# Ruling out fractional charges with products of consecutive integers: H₈⁻ as a cube with edges of 0.85 Å

H₈⁻, as a cube (5 to 8 above 1 to 4) with edges of 0.85 Å. We keep all 9 electrons, in 8 atom-centred combinations of ROHF/STO-6G orbitals of the doublet. They are 1 = s(H1), 2 = s(H2), 3 = s(H3), 4 = s(H4), 5 = s(H5), 6 = s(H6), 7 = s(H7), 8 = s(H8). Only h_pp and the Coulomb integrals (pp|qq) are kept, with the mean field of the other repulsion integrals included in h.

H = Σ h_pq E_pq + ½ Σ (pq|rs) (E_pq E_rs − δ_qr E_ps), where E_pq = a†_p↑ a_q↑ + a†_p↓ a_q↓. It is defined by these rounded integrals, in millihartree, with h_pq = h_qp and (pq|rs) = (qp|rs) = (rs|pq). Any others are zero.
h11 = −3306, h22 = −3306, h33 = −3306, h44 = −3306, h55 = −3306, h66 = −3306, h77 = −3306, h88 = −3306
(11|11) = 977, (11|22) = 506, (11|33) = 369, (11|44) = 506, (11|55) = 506, (11|66) = 369, (11|77) = 304, (11|88) = 369, (22|22) = 977, (22|33) = 506, (22|44) = 369, (22|55) = 369, (22|66) = 506, (22|77) = 369, (22|88) = 304, (33|33) = 977, (33|44) = 506, (33|55) = 304, (33|66) = 369, (33|77) = 506, (33|88) = 369, (44|44) = 977, (44|55) = 369, (44|66) = 304, (44|77) = 369, (44|88) = 506, (55|55) = 977, (55|66) = 506, (55|77) = 369, (55|88) = 506, (66|66) = 977, (66|77) = 506, (66|88) = 369, (77|77) = 977, (77|88) = 506, (88|88) = 977

Proved bounds with decimals are rounded down, and the gaps between bounds come from the printed numbers. Means, estimates and other approximate numbers below are rounded one at a time, so a list of them can miss its exact total in the last digit, and one that shows as zero may just be small. The bounds and gains that are used to compare choices come from unrounded coefficients, so a proof with rounded ones can differ from them. Choices that are combined are tuned again together, so their gains do not simply add.

With no hopping, H depends only on the occupations n_p, which are 0, 1 or 2 and add up to 9:
H = Σ h_pp n_p + ½ Σ (pp|pp) n_p (n_p − 1) + Σ_{p<q} (pp|qq) n_p n_q.
Its lowest value E belongs to the best way of assigning whole electrons to the atoms' orbitals. Finding that is hard in general, and a lower bound that is to stay tight as a real molecule's bonds are pulled apart has to solve a problem of this type. The aim is to prove which assignment is best without listing them all.

## Letting the occupations be any real numbers

Eliminate n8 with the total, and complete the square in each of the others. The weights are all positive, and the constant that is left gives E ≥ −14376.4. All the squares vanish when every orbital has the same potential, as in electronegativity equalization, which happens at
n ≈ (1.13, 1.13, 1.13, 1.13, 1.13, 1.13, 1.13, 1.12).

## A good assignment

Rounding these so as to keep their total gives the occupations 21111111, with the energy −14132. Now try moving one electron at a time.
From 21111111, the best moves change the energy by 0 for 1 → 2, 0 for 1 → 3, 0 for 1 → 4 and 0 for 1 → 5. None of them lowers it, so E ≤ −14132.

## Using that they are integers

Any sum q of occupations, with signs, is an integer, so (q − k)(q − k − 1) ≥ 0 for every integer k. Products of any two of the n_p and 2 − n_p are nonnegative too. We may subtract positive multiples of these from H, so long as its quadratic part stays positive, and complete the squares again. A product can help only if it is negative where the bound is now reached. And if the proof is to be exact, the product must be zero for the best assignment.

So in each round we use the unrounded occupations to evaluate (q − k)(q − k − 1) for every short sum q, with the k that makes it lowest, and every product of two of the n_p and 2 − n_p. Each table below has up to ten of the negative ones, picked to favour those that are short, strongly negative, and zero for our assignment. Rounding their tuned multiples can make the quadratic part negative, so we try five choices of safety margin and number of decimals, and keep the first whose bound rounds up to the highest integer.

## Round 1

With sums of up to four occupations, there are 968 products to choose from.

| product | its value there | gain, if it alone is added (computed) |
| --- | --- | --- |
| (n1 − 1)(n1 − 2) | −0.11 | 4 |
| (n2 − 1)(n2 − 2) | −0.11 | 4 |
| (n3 − 1)(n3 − 2) | −0.11 | 4 |
| (n4 − 1)(n4 − 2) | −0.11 | 4 |
| (n5 − 1)(n5 − 2) | −0.11 | 4 |
| (n6 − 1)(n6 − 2) | −0.11 | 4 |
| (n7 − 1)(n7 − 2) | −0.11 | 4 |
| (n8 − 1)(n8 − 2) | −0.11 | 4 |
| (n1 + n2 − 2)(n1 + n2 − 3) | −0.19 | 13 |
| (n1 + n3 − 2)(n1 + n3 − 3) | −0.19 | 8 |

Each of these is zero for 21111111.

Tuning all the multiples together, and leaving out those that add little, subtract
59(n1 − 1)(n1 − 2) + 139(n3 − 1)(n3 − 2) + 131(n4 − 1)(n4 − 2) + 131(n5 − 1)(n5 − 2) + 139(n6 − 1)(n6 − 2) + 165(n7 − 1)(n7 − 2) + 140(n8 − 1)(n8 − 2) + 139(n1 + n2 − 2)(n1 + n2 − 3)
Completing the squares exactly then gives E ≥ −14254.4.

## Round 2

With the best multiples the quadratic part becomes flat in some directions, so the bound is now reached on a whole line or plane, and what matters is a product's mean over a distribution there. The distribution that the products so far can't rule out has means and variances of about
(1.14, 1.28, 1.04, 1.13, 1.13, 1.04, 1.11, 1.14) and (0.12, 0.03, 0.04, 0.11, 0.11, 0.04, 0.09, 0.12).

| product | its mean there | gain, if it alone is added (computed) |
| --- | --- | --- |
| (n2 − 1)(n2 − 2) | −0.17 | 9 |
| (n1 + n4 − 2)(n1 + n4 − 3) | −0.18 | 8 |
| (n1 + n5 − 2)(n1 + n5 − 3) | −0.18 | 8 |
| (n2 + n3 − 2)(n2 + n3 − 3) | −0.19 | 12 |
| (n2 + n4 − 2)(n2 + n4 − 3) | −0.16 | 3 |
| (n2 + n5 − 2)(n2 + n5 − 3) | −0.16 | 3 |
| (n2 + n6 − 2)(n2 + n6 − 3) | −0.19 | 12 |
| (n4 + n8 − 2)(n4 + n8 − 3) | −0.18 | 9 |
| (n5 + n8 − 2)(n5 + n8 − 3) | −0.18 | 9 |
| (n2 + n4 + n8 − 3)(n2 + n4 + n8 − 4) | −0.24 | 12 |

Each of these is zero for 21111111.

Tuning all the multiples together, and leaving out those that add little, subtract in all
124(n1 − 1)(n1 − 2) + 106(n3 − 1)(n3 − 2) + 121(n4 − 1)(n4 − 2) + 121(n5 − 1)(n5 − 2) + 106(n6 − 1)(n6 − 2) + 163(n7 − 1)(n7 − 2) + 63(n8 − 1)(n8 − 2) + 74(n1 + n2 − 2)(n1 + n2 − 3) + 92(n2 + n3 − 2)(n2 + n3 − 3) + 92(n2 + n6 − 2)(n2 + n6 − 3) + 76(n4 + n8 − 2)(n4 + n8 − 3) + 76(n5 + n8 − 2)(n5 + n8 − 3)
Completing the squares exactly then gives E ≥ −14211.7.

## Round 3

With the best multiples the quadratic part becomes flat in some directions, so the bound is now reached on a whole line or plane, and what matters is a product's mean over a distribution there. The distribution that the products so far can't rule out has means and variances of about
(1.21, 1.09, 1.07, 1.12, 1.12, 1.07, 1.28, 1.06) and (0.16, 0.01, 0.06, 0.10, 0.10, 0.06, 0.20, 0.05).

| product | its mean there | gain, if it alone is added (computed) |
| --- | --- | --- |
| (n1 + n4 − 2)(n1 + n4 − 3) | −0.16 | 3 |
| (n1 + n5 − 2)(n1 + n5 − 3) | −0.16 | 3 |
| (n3 + n7 − 2)(n3 + n7 − 3) | −0.17 | 4 |
| (n6 + n7 − 2)(n6 + n7 − 3) | −0.17 | 4 |
| (n7 + n8 − 2)(n7 + n8 − 3) | −0.17 | 5 |
| (n1 + n4 + n8 − 3)(n1 + n4 + n8 − 4) | −0.23 | 5 |
| (n1 + n5 + n8 − 3)(n1 + n5 + n8 − 4) | −0.23 | 5 |
| (n2 + n7 + n8 − 3)(n2 + n7 + n8 − 4) | −0.23 | 9 |
| (n3 + n7 + n8 − 3)(n3 + n7 + n8 − 4) | −0.24 | 6 |
| (n6 + n7 + n8 − 3)(n6 + n7 + n8 − 4) | −0.24 | 6 |

Each of these is zero for 21111111.

Tuning all the multiples together, and leaving out those that add little, subtract in all
55(n3 − 1)(n3 − 2) + 36(n5 − 1)(n5 − 2) + 139(n7 − 1)(n7 − 2) + 86(n1 + n2 − 2)(n1 + n2 − 3) + 87(n2 + n3 − 2)(n2 + n3 − 3) + 122(n2 + n6 − 2)(n2 + n6 − 3) + 120(n4 + n8 − 2)(n4 + n8 − 3) + 97(n5 + n8 − 2)(n5 + n8 − 3) + 94(n1 + n4 − 2)(n1 + n4 − 3) + 60(n1 + n5 − 2)(n1 + n5 − 3) + 53(n3 + n7 + n8 − 3)(n3 + n7 + n8 − 4) + 71(n6 + n7 + n8 − 3)(n6 + n7 + n8 − 4)
Completing the squares exactly then gives E ≥ −14205.5.

## Round 4

With the best multiples the quadratic part becomes flat in some directions, so the bound is now reached on a whole line or plane, and what matters is a product's mean over a distribution there. The distribution that the products so far can't rule out has means and variances of about
(1.16, 0.94, 1.19, 1.23, 1.18, 1.23, 1.01, 1.06) and (0.07, 0.00, 0.15, 0.11, 0.15, 0.10, 0.01, 0.10).

| product | its mean there | gain, if it alone is added (computed) |
| --- | --- | --- |
| (n6 − 1)(n6 − 2) | −0.08 | 2 |
| (n1 + n8 − 2)(n1 + n8 − 3) | −0.16 | 2 |
| (n3 + n4 − 2)(n3 + n4 − 3) | −0.24 | 15 |
| (n3 + n6 − 2)(n3 + n6 − 3) | −0.20 | 6 |
| (n4 + n5 − 2)(n4 + n5 − 3) | −0.23 | 7 |
| (n5 + n6 − 2)(n5 + n6 − 3) | −0.23 | 19 |
| (n1 + n3 + n6 − 3)(n1 + n3 + n6 − 4) | −0.23 | 9 |
| (n3 + n4 + n7 − 3)(n3 + n4 + n7 − 4) | −0.23 | 9 |
| (n3 + n6 + n7 − 3)(n3 + n6 + n7 − 4) | −0.23 | 12 |
| (n5 + n6 + n7 − 3)(n5 + n6 + n7 − 4) | −0.23 | 12 |

Each of these is zero for 21111111.

Tuning all the multiples together, and leaving out those that add little, subtract in all
15.5(n3 − 1)(n3 − 2) + 30.9(n5 − 1)(n5 − 2) + 113.8(n7 − 1)(n7 − 2) + 78.5(n1 + n2 − 2)(n1 + n2 − 3) + 99.7(n2 + n3 − 2)(n2 + n3 − 3) + 98.5(n2 + n6 − 2)(n2 + n6 − 3) + 103.9(n4 + n8 − 2)(n4 + n8 − 3) + 92.1(n5 + n8 − 2)(n5 + n8 − 3) + 86.2(n1 + n4 − 2)(n1 + n4 − 3) + 73.6(n1 + n5 − 2)(n1 + n5 − 3) + 62.4(n3 + n7 + n8 − 3)(n3 + n7 + n8 − 4) + 64.3(n6 + n7 + n8 − 3)(n6 + n7 + n8 − 4) + 27(n6 − 1)(n6 − 2) + 36.9(n1 + n8 − 2)(n1 + n8 − 3) + 86.2(n3 + n4 − 2)(n3 + n4 − 3) + 71.3(n5 + n6 − 2)(n5 + n6 − 3) + 41(n1 + n3 + n6 − 3)(n1 + n3 + n6 − 4) + 28.6(n3 + n4 + n7 − 3)(n3 + n4 + n7 − 4) + 32.8(n3 + n6 + n7 − 3)(n3 + n6 + n7 − 4) + 26.3(n5 + n6 + n7 − 3)(n5 + n6 + n7 − 4)
Completing the squares exactly then gives E ≥ −14141.8.

Before leaving any out or rounding, this round's tuning reached about −14141.0 (computed, not proved). We allow at most four rounds, so we stop here.

## Result

Every assignment has an integer energy, so the bound can be rounded up. That proves that −14141 ≤ E ≤ −14132 for this Hamiltonian, which leaves open whether 21111111 is the best assignment.

# The same method for H₈⁻ as a cube with edges of 1.05 Å

H₈⁻, as a cube (5 to 8 above 1 to 4) with edges of 1.05 Å. We keep all 9 electrons, in 8 atom-centred combinations of ROHF/STO-6G orbitals of the doublet. They are 1 = s(H1), 2 = s(H2), 3 = s(H3), 4 = s(H4), 5 = s(H5), 6 = s(H6), 7 = s(H7), 8 = s(H8). Only h_pp and the Coulomb integrals (pp|qq) are kept, with the mean field of the other repulsion integrals included in h.

H = Σ h_pq E_pq + ½ Σ (pq|rs) (E_pq E_rs − δ_qr E_ps), where E_pq = a†_p↑ a_q↑ + a†_p↓ a_q↓. It is defined by these rounded integrals, in millihartree, with h_pq = h_qp and (pq|rs) = (qp|rs) = (rs|pq). Any others are zero.
h11 = −2964, h22 = −2964, h33 = −2964, h44 = −2964, h55 = −2964, h66 = −2964, h77 = −2964, h88 = −2964
(11|11) = 915, (11|22) = 443, (11|33) = 320, (11|44) = 443, (11|55) = 443, (11|66) = 320, (11|77) = 262, (11|88) = 320, (22|22) = 915, (22|33) = 443, (22|44) = 320, (22|55) = 320, (22|66) = 443, (22|77) = 320, (22|88) = 262, (33|33) = 915, (33|44) = 443, (33|55) = 262, (33|66) = 320, (33|77) = 443, (33|88) = 320, (44|44) = 915, (44|55) = 320, (44|66) = 262, (44|77) = 320, (44|88) = 443, (55|55) = 915, (55|66) = 443, (55|77) = 320, (55|88) = 443, (66|66) = 915, (66|77) = 443, (66|88) = 320, (77|77) = 915, (77|88) = 443, (88|88) = 915

With no hopping, H depends only on the occupations n_p, which are 0, 1 or 2 and add up to 9:
H = Σ h_pp n_p + ½ Σ (pp|pp) n_p (n_p − 1) + Σ_{p<q} (pp|qq) n_p n_q.
Its lowest value E belongs to the best way of assigning whole electrons to the atoms' orbitals.

## Letting the occupations be any real numbers

Eliminate n8 with the total, and complete the square in each of the others. The weights are all positive, and the constant that is left gives E ≥ −13246.9. All the squares vanish when every orbital has the same potential, as in electronegativity equalization, which happens at
n ≈ (1.13, 1.13, 1.13, 1.13, 1.13, 1.13, 1.13, 1.12).

## A good assignment

Rounding these so as to keep their total gives the occupations 21111111, with the energy −13006. Now try moving one electron at a time.
From 21111111, the best moves change the energy by 0 for 1 → 2, 0 for 1 → 3, 0 for 1 → 4 and 0 for 1 → 5. None of them lowers it, so E ≤ −13006.

## Round 1

With sums of up to four occupations, there are 968 products to choose from.

| product | its value there | gain, if it alone is added (computed) |
| --- | --- | --- |
| (n1 − 1)(n1 − 2) | −0.11 | 4 |
| (n2 − 1)(n2 − 2) | −0.11 | 4 |
| (n3 − 1)(n3 − 2) | −0.11 | 4 |
| (n4 − 1)(n4 − 2) | −0.11 | 4 |
| (n5 − 1)(n5 − 2) | −0.11 | 4 |
| (n6 − 1)(n6 − 2) | −0.11 | 4 |
| (n7 − 1)(n7 − 2) | −0.11 | 4 |
| (n8 − 1)(n8 − 2) | −0.11 | 4 |
| (n1 + n2 − 2)(n1 + n2 − 3) | −0.19 | 13 |
| (n1 + n3 − 2)(n1 + n3 − 3) | −0.19 | 9 |

Each of these is zero for 21111111.

Tuning all the multiples together, and leaving out those that add little, subtract
96.3(n1 − 1)(n1 − 2) + 96.3(n2 − 1)(n2 − 2) + 157.5(n3 − 1)(n3 − 2) + 157.5(n4 − 1)(n4 − 2) + 157.5(n5 − 1)(n5 − 2) + 157.5(n6 − 1)(n6 − 2) + 140.8(n7 − 1)(n7 − 2) + 140.8(n8 − 1)(n8 − 2) + 101(n1 + n2 − 2)(n1 + n2 − 3)
Completing the squares exactly then gives E ≥ −13107.7.

## Round 2

With the best multiples the quadratic part becomes flat in some directions, so the bound is now reached on a whole line or plane, and what matters is a product's mean over a distribution there. The distribution that the products so far can't rule out has means and variances of about
(1.09, 1.09, 1.13, 1.13, 1.13, 1.13, 1.15, 1.15) and (0.08, 0.08, 0.12, 0.12, 0.12, 0.12, 0.12, 0.12).

| product | its mean there | gain, if it alone is added (computed) |
| --- | --- | --- |
| (n1 + n4 − 2)(n1 + n4 − 3) | −0.16 | 6 |
| (n1 + n5 − 2)(n1 + n5 − 3) | −0.16 | 6 |
| (n2 + n3 − 2)(n2 + n3 − 3) | −0.16 | 6 |
| (n2 + n6 − 2)(n2 + n6 − 3) | −0.16 | 6 |
| (n3 + n4 − 2)(n3 + n4 − 3) | −0.13 | 4 |
| (n3 + n7 − 2)(n3 + n7 − 3) | −0.20 | 12 |
| (n4 + n8 − 2)(n4 + n8 − 3) | −0.20 | 12 |
| (n5 + n8 − 2)(n5 + n8 − 3) | −0.20 | 12 |
| (n6 + n7 − 2)(n6 + n7 − 3) | −0.20 | 12 |
| (n7 + n8 − 2)(n7 + n8 − 3) | −0.19 | 8 |

Each of these is zero for 21111111.

Tuning all the multiples together, and leaving out those that add little, subtract in all
21.2(n2 − 1)(n2 − 2) + 47.7(n5 − 1)(n5 − 2) + 42.8(n6 − 1)(n6 − 2) + 96.2(n1 + n2 − 2)(n1 + n2 − 3) + 96.5(n1 + n4 − 2)(n1 + n4 − 3) + 85.3(n1 + n5 − 2)(n1 + n5 − 3) + 89.5(n2 + n3 − 2)(n2 + n3 − 3) + 82.5(n2 + n6 − 2)(n2 + n6 − 3) + 100.9(n3 + n4 − 2)(n3 + n4 − 3) + 99.9(n3 + n7 − 2)(n3 + n7 − 3) + 98.7(n4 + n8 − 2)(n4 + n8 − 3) + 86(n5 + n8 − 2)(n5 + n8 − 3) + 88.5(n6 + n7 − 2)(n6 + n7 − 3) + 103.4(n7 + n8 − 2)(n7 + n8 − 3)
Completing the squares exactly then gives E ≥ −13044.6.

## Round 3

With the best multiples the quadratic part becomes flat in some directions, so the bound is now reached on a whole line or plane, and what matters is a product's mean over a distribution there. The distribution that the products so far can't rule out has means and variances of about
(1.20, 1.06, 1.03, 0.99, 1.22, 1.19, 1.19, 1.11) and (0.04, 0.06, 0.04, 0.11, 0.17, 0.16, 0.09, 0.02).

| product | its mean there | gain, if it alone is added (computed) |
| --- | --- | --- |
| (n1 − 1)(n1 − 2) | −0.12 | 3 |
| (n8 − 1)(n8 − 2) | −0.08 | 1 |
| (n1 + n7 − 2)(n1 + n7 − 3) | −0.22 | 2 |
| (n1 + n8 − 2)(n1 + n8 − 3) | −0.21 | 2 |
| (n2 + n7 − 2)(n2 + n7 − 3) | −0.19 | 1 |
| (n4 + n5 − 2)(n4 + n5 − 3) | −0.15 | 2 |
| (n5 + n6 − 2)(n5 + n6 − 3) | −0.24 | 17 |
| (n1 + n2 + n7 − 3)(n1 + n2 + n7 − 4) | −0.22 | 1 |
| (n1 + n6 − n4 − 1)(n1 + n6 − n4 − 2) | −0.23 | 1 |
| (n5 + n6 + n8 − 3)(n5 + n6 + n8 − 4) | −0.22 | 5 |

Each of these is zero for 21111111.

Tuning all the multiples together, and leaving out those that add little, subtract in all
19.3(n5 − 1)(n5 − 2) + 99.6(n1 + n2 − 2)(n1 + n2 − 3) + 98(n1 + n4 − 2)(n1 + n4 − 3) + 90.5(n1 + n5 − 2)(n1 + n5 − 3) + 99.6(n2 + n3 − 2)(n2 + n3 − 3) + 98(n2 + n6 − 2)(n2 + n6 − 3) + 98(n3 + n4 − 2)(n3 + n4 − 3) + 99.6(n3 + n7 − 2)(n3 + n7 − 3) + 93.6(n4 + n8 − 2)(n4 + n8 − 3) + 86.9(n5 + n8 − 2)(n5 + n8 − 3) + 98(n6 + n7 − 2)(n6 + n7 − 3) + 90.5(n7 + n8 − 2)(n7 + n8 − 3) + 19.1(n8 − 1)(n8 − 2) + 9.1(n1 + n7 − 2)(n1 + n7 − 3) + 93.5(n5 + n6 − 2)(n5 + n6 − 3)
Completing the squares exactly then gives E ≥ −13026.7.

## Round 4

With the best multiples the quadratic part becomes flat in some directions, so the bound is now reached on a whole line or plane, and what matters is a product's mean over a distribution there. The distribution that the products so far can't rule out has means and variances of about
(1.07, 1.17, 1.17, 1.23, 1.03, 1.23, 1.07, 1.03) and (0.07, 0.11, 0.11, 0.09, 0.03, 0.09, 0.07, 0.03).

| product | its mean there | gain, if it alone is added (computed) |
| --- | --- | --- |
| (n4 − 1)(n4 − 2) | −0.09 | 0 |
| (n6 − 1)(n6 − 2) | −0.09 | 0 |
| (n4 + n5 − 2)(n4 + n5 − 3) | −0.14 | 0 |
| (n4 + n6 − 2)(n4 + n6 − 3) | −0.24 | 2 |
| (n6 + n8 − 2)(n6 + n8 − 3) | −0.14 | 0 |
| (n1 + n3 + n6 − 3)(n1 + n3 + n6 − 4) | −0.22 | 2 |
| (n2 + n4 + n7 − 3)(n2 + n4 + n7 − 4) | −0.22 | 2 |
| (n4 + n5 + n6 − 3)(n4 + n5 + n6 − 4) | −0.20 | 1 |
| (n4 + n6 − n5 − 1)(n4 + n6 − n5 − 2) | −0.23 | 1 |
| (n4 + n6 − n8 − 1)(n4 + n6 − n8 − 2) | −0.23 | 1 |

Each of these is zero for 21111111.

Tuning all the multiples together, and leaving out those that add little, subtract in all
27.5(n5 − 1)(n5 − 2) + 97.8(n1 + n2 − 2)(n1 + n2 − 3) + 96.9(n1 + n4 − 2)(n1 + n4 − 3) + 88.2(n1 + n5 − 2)(n1 + n5 − 3) + 99.1(n2 + n3 − 2)(n2 + n3 − 3) + 100.4(n2 + n6 − 2)(n2 + n6 − 3) + 94.1(n3 + n4 − 2)(n3 + n4 − 3) + 99.1(n3 + n7 − 2)(n3 + n7 − 3) + 84.6(n4 + n8 − 2)(n4 + n8 − 3) + 81.4(n5 + n8 − 2)(n5 + n8 − 3) + 100.4(n6 + n7 − 2)(n6 + n7 − 3) + 90.5(n7 + n8 − 2)(n7 + n8 − 3) + 27.9(n8 − 1)(n8 − 2) + 7.3(n1 + n7 − 2)(n1 + n7 − 3) + 90.9(n5 + n6 − 2)(n5 + n6 − 3) + 14.9(n4 − 1)(n4 − 2) + 14.7(n1 + n3 + n6 − 3)(n1 + n3 + n6 − 4) + 9.2(n2 + n4 + n7 − 3)(n2 + n4 + n7 − 4)
Completing the squares exactly then gives E ≥ −13021.7.

Before leaving any out or rounding, this round's tuning reached about −13020.5 (computed, not proved). We allow at most four rounds, so we stop here.

## Result

Every assignment has an integer energy, so the bound can be rounded up. That proves that −13021 ≤ E ≤ −13006 for this Hamiltonian, which leaves open whether 21111111 is the best assignment.

# The same method for H₈⁻ as a cube with edges of 1.90 Å

H₈⁻, as a cube (5 to 8 above 1 to 4) with edges of 1.90 Å. We keep all 9 electrons, in 8 atom-centred combinations of ROHF/STO-6G orbitals of the doublet. They are 1 = s(H1), 2 = s(H2), 3 = s(H3), 4 = s(H4), 5 = s(H5), 6 = s(H6), 7 = s(H7), 8 = s(H8). Only h_pp and the Coulomb integrals (pp|qq) are kept, with the mean field of the other repulsion integrals included in h.

H = Σ h_pq E_pq + ½ Σ (pq|rs) (E_pq E_rs − δ_qr E_ps), where E_pq = a†_p↑ a_q↑ + a†_p↓ a_q↓. It is defined by these rounded integrals, in millihartree, with h_pq = h_qp and (pq|rs) = (qp|rs) = (rs|pq). Any others are zero.
h11 = −2035, h22 = −2035, h33 = −2035, h44 = −2035, h55 = −2035, h66 = −2035, h77 = −2035, h88 = −2035
(11|11) = 796, (11|22) = 275, (11|33) = 195, (11|44) = 275, (11|55) = 275, (11|66) = 195, (11|77) = 159, (11|88) = 195, (22|22) = 796, (22|33) = 275, (22|44) = 195, (22|55) = 195, (22|66) = 275, (22|77) = 195, (22|88) = 159, (33|33) = 796, (33|44) = 275, (33|55) = 159, (33|66) = 195, (33|77) = 275, (33|88) = 195, (44|44) = 796, (44|55) = 195, (44|66) = 159, (44|77) = 195, (44|88) = 275, (55|55) = 796, (55|66) = 275, (55|77) = 195, (55|88) = 275, (66|66) = 796, (66|77) = 275, (66|88) = 195, (77|77) = 796, (77|88) = 275, (88|88) = 796

With no hopping, H depends only on the occupations n_p, which are 0, 1 or 2 and add up to 9:
H = Σ h_pp n_p + ½ Σ (pp|pp) n_p (n_p − 1) + Σ_{p<q} (pp|qq) n_p n_q.
Its lowest value E belongs to the best way of assigning whole electrons to the atoms' orbitals.

## Letting the occupations be any real numbers

Eliminate n8 with the total, and complete the square in each of the others. The weights are all positive, and the constant that is left gives E ≥ −9924.2. All the squares vanish when every orbital has the same potential, as in electronegativity equalization, which happens at
n ≈ (1.13, 1.13, 1.13, 1.13, 1.13, 1.13, 1.13, 1.12).

## A good assignment

Rounding these so as to keep their total gives the occupations 21111111, with the energy −9674. Now try moving one electron at a time.
From 21111111, the best moves change the energy by 0 for 1 → 2, 0 for 1 → 3, 0 for 1 → 4 and 0 for 1 → 5. None of them lowers it, so E ≤ −9674.

## Round 1

With sums of up to four occupations, there are 968 products to choose from.

| product | its value there | gain, if it alone is added (computed) |
| --- | --- | --- |
| (n1 − 1)(n1 − 2) | −0.11 | 5 |
| (n2 − 1)(n2 − 2) | −0.11 | 5 |
| (n3 − 1)(n3 − 2) | −0.11 | 5 |
| (n4 − 1)(n4 − 2) | −0.11 | 5 |
| (n5 − 1)(n5 − 2) | −0.11 | 5 |
| (n6 − 1)(n6 − 2) | −0.11 | 5 |
| (n7 − 1)(n7 − 2) | −0.11 | 5 |
| (n8 − 1)(n8 − 2) | −0.11 | 5 |
| (n1 + n2 − 2)(n1 + n2 − 3) | −0.19 | 13 |
| (n1 + n3 − 2)(n1 + n3 − 3) | −0.19 | 10 |

Each of these is zero for 21111111.

Tuning all the multiples together, and leaving out those that add little, subtract
167.4(n1 − 1)(n1 − 2) + 167.4(n2 − 1)(n2 − 2) + 208.8(n3 − 1)(n3 − 2) + 208.8(n4 − 1)(n4 − 2) + 208.8(n5 − 1)(n5 − 2) + 208.8(n6 − 1)(n6 − 2) + 197.9(n7 − 1)(n7 − 2) + 197.9(n8 − 1)(n8 − 2) + 67.8(n1 + n2 − 2)(n1 + n2 − 3)
Completing the squares exactly then gives E ≥ −9740.5.

## Round 2

With the best multiples the quadratic part becomes flat in some directions, so the bound is now reached on a whole line or plane, and what matters is a product's mean over a distribution there. The distribution that the products so far can't rule out has means and variances of about
(1.08, 1.08, 1.13, 1.13, 1.13, 1.13, 1.15, 1.15) and (0.08, 0.08, 0.12, 0.12, 0.12, 0.12, 0.12, 0.12).

| product | its mean there | gain, if it alone is added (computed) |
| --- | --- | --- |
| (n1 + n4 − 2)(n1 + n4 − 3) | −0.16 | 4 |
| (n1 + n5 − 2)(n1 + n5 − 3) | −0.16 | 4 |
| (n2 + n3 − 2)(n2 + n3 − 3) | −0.16 | 4 |
| (n2 + n6 − 2)(n2 + n6 − 3) | −0.16 | 4 |
| (n3 + n4 − 2)(n3 + n4 − 3) | −0.13 | 3 |
| (n3 + n7 − 2)(n3 + n7 − 3) | −0.20 | 8 |
| (n4 + n8 − 2)(n4 + n8 − 3) | −0.20 | 8 |
| (n5 + n8 − 2)(n5 + n8 − 3) | −0.20 | 8 |
| (n6 + n7 − 2)(n6 + n7 − 3) | −0.20 | 8 |
| (n7 + n8 − 2)(n7 + n8 − 3) | −0.19 | 6 |

Each of these is zero for 21111111.

Tuning all the multiples together, and leaving out those that add little, subtract in all
125.6(n1 − 1)(n1 − 2) + 125.7(n2 − 1)(n2 − 2) + 107.8(n3 − 1)(n3 − 2) + 107.7(n4 − 1)(n4 − 2) + 139.5(n5 − 1)(n5 − 2) + 139.6(n6 − 1)(n6 − 2) + 125.1(n7 − 1)(n7 − 2) + 125.2(n8 − 1)(n8 − 2) + 52.8(n1 + n2 − 2)(n1 + n2 − 3) + 62.3(n1 + n4 − 2)(n1 + n4 − 3) + 54.5(n1 + n5 − 2)(n1 + n5 − 3) + 62.2(n2 + n3 − 2)(n2 + n3 − 3) + 54.4(n2 + n6 − 2)(n2 + n6 − 3) + 69.6(n3 + n4 − 2)(n3 + n4 − 3) + 62.5(n3 + n7 − 2)(n3 + n7 − 3) + 62.4(n4 + n8 − 2)(n4 + n8 − 3) + 54.6(n5 + n8 − 2)(n5 + n8 − 3) + 54.6(n6 + n7 − 2)(n6 + n7 − 3) + 53.2(n7 + n8 − 2)(n7 + n8 − 3)
Completing the squares exactly then gives E ≥ −9696.5.

## Round 3

With the best multiples the quadratic part becomes flat in some directions, so the bound is now reached on a whole line or plane, and what matters is a product's mean over a distribution there. The distribution that the products so far can't rule out has means and variances of about
(1.03, 1.03, 1.23, 1.23, 1.21, 1.21, 1.03, 1.03) and (0.03, 0.03, 0.18, 0.18, 0.17, 0.17, 0.03, 0.03).

| product | its mean there | gain, if it alone is added (computed) |
| --- | --- | --- |
| (n3 + n6 − 2)(n3 + n6 − 3) | −0.15 | 2 |
| (n4 + n5 − 2)(n4 + n5 − 3) | −0.15 | 2 |
| (n5 + n6 − 2)(n5 + n6 − 3) | −0.24 | 13 |
| (n1 + n3 + n6 − 3)(n1 + n3 + n6 − 4) | −0.21 | 3 |
| (n1 + n5 + n6 − 3)(n1 + n5 + n6 − 4) | −0.21 | 2 |
| (n2 + n4 + n5 − 3)(n2 + n4 + n5 − 4) | −0.21 | 3 |
| (n2 + n5 + n6 − 3)(n2 + n5 + n6 − 4) | −0.21 | 2 |
| (n3 + n6 + n8 − 3)(n3 + n6 + n8 − 4) | −0.21 | 3 |
| (n5 + n6 + n7 − 3)(n5 + n6 + n7 − 4) | −0.21 | 2 |
| (n5 + n6 + n8 − 3)(n5 + n6 + n8 − 4) | −0.21 | 2 |

Each of these is zero for 21111111.

Tuning all the multiples together, and leaving out those that add little, subtract in all
145.4(n1 − 1)(n1 − 2) + 145.7(n2 − 1)(n2 − 2) + 164.9(n3 − 1)(n3 − 2) + 164.6(n4 − 1)(n4 − 2) + 164.6(n5 − 1)(n5 − 2) + 164.9(n6 − 1)(n6 − 2) + 145.4(n7 − 1)(n7 − 2) + 145.4(n8 − 1)(n8 − 2) + 57.9(n1 + n2 − 2)(n1 + n2 − 3) + 38.9(n1 + n4 − 2)(n1 + n4 − 3) + 38.9(n1 + n5 − 2)(n1 + n5 − 3) + 38.6(n2 + n3 − 2)(n2 + n3 − 3) + 38.6(n2 + n6 − 2)(n2 + n6 − 3) + 38.7(n3 + n4 − 2)(n3 + n4 − 3) + 38.7(n3 + n7 − 2)(n3 + n7 − 3) + 38.7(n4 + n8 − 2)(n4 + n8 − 3) + 38.7(n5 + n8 − 2)(n5 + n8 − 3) + 38.7(n6 + n7 − 2)(n6 + n7 − 3) + 58.1(n7 + n8 − 2)(n7 + n8 − 3) + 19.3(n1 + n5 + n6 − 3)(n1 + n5 + n6 − 4) + 19.3(n2 + n5 + n6 − 3)(n2 + n5 + n6 − 4) + 19.3(n5 + n6 + n7 − 3)(n5 + n6 + n7 − 4) + 19.3(n5 + n6 + n8 − 3)(n5 + n6 + n8 − 4)
Completing the squares exactly then gives E ≥ −9683.3.

## Round 4

With the best multiples the quadratic part becomes flat in some directions, so the bound is now reached on a whole line or plane, and what matters is a product's mean over a distribution there. The distribution that the products so far can't rule out has means and variances of about
(1.11, 1.11, 1.14, 1.14, 1.14, 1.14, 1.11, 1.11) and (0.10, 0.10, 0.12, 0.12, 0.12, 0.12, 0.10, 0.10).

| product | its mean there | gain, if it alone is added (computed) |
| --- | --- | --- |
| (n1 + n8 − 2)(n1 + n8 − 3) | −0.11 | 0 |
| (n2 + n7 − 2)(n2 + n7 − 3) | −0.11 | 0 |
| (n3 + n6 − 2)(n3 + n6 − 3) | −0.14 | 0 |
| (n4 + n5 − 2)(n4 + n5 − 3) | −0.14 | 0 |
| (n1 + n3 + n6 − 3)(n1 + n3 + n6 − 4) | −0.14 | 0 |
| (n1 + n4 + n5 − 3)(n1 + n4 + n5 − 4) | −0.14 | 0 |
| (n1 + n3 + n6 + n8 − 4)(n1 + n3 + n6 + n8 − 5) | −0.25 | 4 |
| (n1 + n4 + n5 + n8 − 4)(n1 + n4 + n5 + n8 − 5) | −0.25 | 5 |
| (n2 + n3 + n6 + n7 − 4)(n2 + n3 + n6 + n7 − 5) | −0.25 | 5 |
| (n2 + n4 + n5 + n7 − 4)(n2 + n4 + n5 + n7 − 5) | −0.25 | 4 |

Each of these is zero for 21111111.

Tuning all the multiples together, and leaving out those that add little, subtract in all
145.5(n1 − 1)(n1 − 2) + 106.9(n2 − 1)(n2 − 2) + 126.2(n3 − 1)(n3 − 2) + 164.9(n4 − 1)(n4 − 2) + 164.9(n5 − 1)(n5 − 2) + 126.2(n6 − 1)(n6 − 2) + 106.9(n7 − 1)(n7 − 2) + 145.5(n8 − 1)(n8 − 2) + 58(n1 + n2 − 2)(n1 + n2 − 3) + 38.7(n1 + n4 − 2)(n1 + n4 − 3) + 38.7(n1 + n5 − 2)(n1 + n5 − 3) + 58(n2 + n3 − 2)(n2 + n3 − 3) + 58(n2 + n6 − 2)(n2 + n6 − 3) + 38.7(n3 + n4 − 2)(n3 + n4 − 3) + 58(n3 + n7 − 2)(n3 + n7 − 3) + 38.7(n4 + n8 − 2)(n4 + n8 − 3) + 38.7(n5 + n8 − 2)(n5 + n8 − 3) + 58(n6 + n7 − 2)(n6 + n7 − 3) + 58(n7 + n8 − 2)(n7 + n8 − 3) + 19.3(n1 + n5 + n6 − 3)(n1 + n5 + n6 − 4) + 19.3(n2 + n5 + n6 − 3)(n2 + n5 + n6 − 4) + 19.3(n5 + n6 + n7 − 3)(n5 + n6 + n7 − 4) + 19.3(n5 + n6 + n8 − 3)(n5 + n6 + n8 − 4) + 19.3(n2 + n7 − 2)(n2 + n7 − 3) + 19.3(n3 + n6 − 2)(n3 + n6 − 3) + 16.7(n2 + n4 + n5 + n7 − 4)(n2 + n4 + n5 + n7 − 5)
Completing the squares exactly then gives E ≥ −9674.3.

## Result

Every assignment has an integer energy, so the bound can be rounded up. That proves that E = −9674 exactly for this Hamiltonian, and that no assignment is better than 21111111. Letting the occupations be any real numbers made the first bound too low by about 250 millihartree.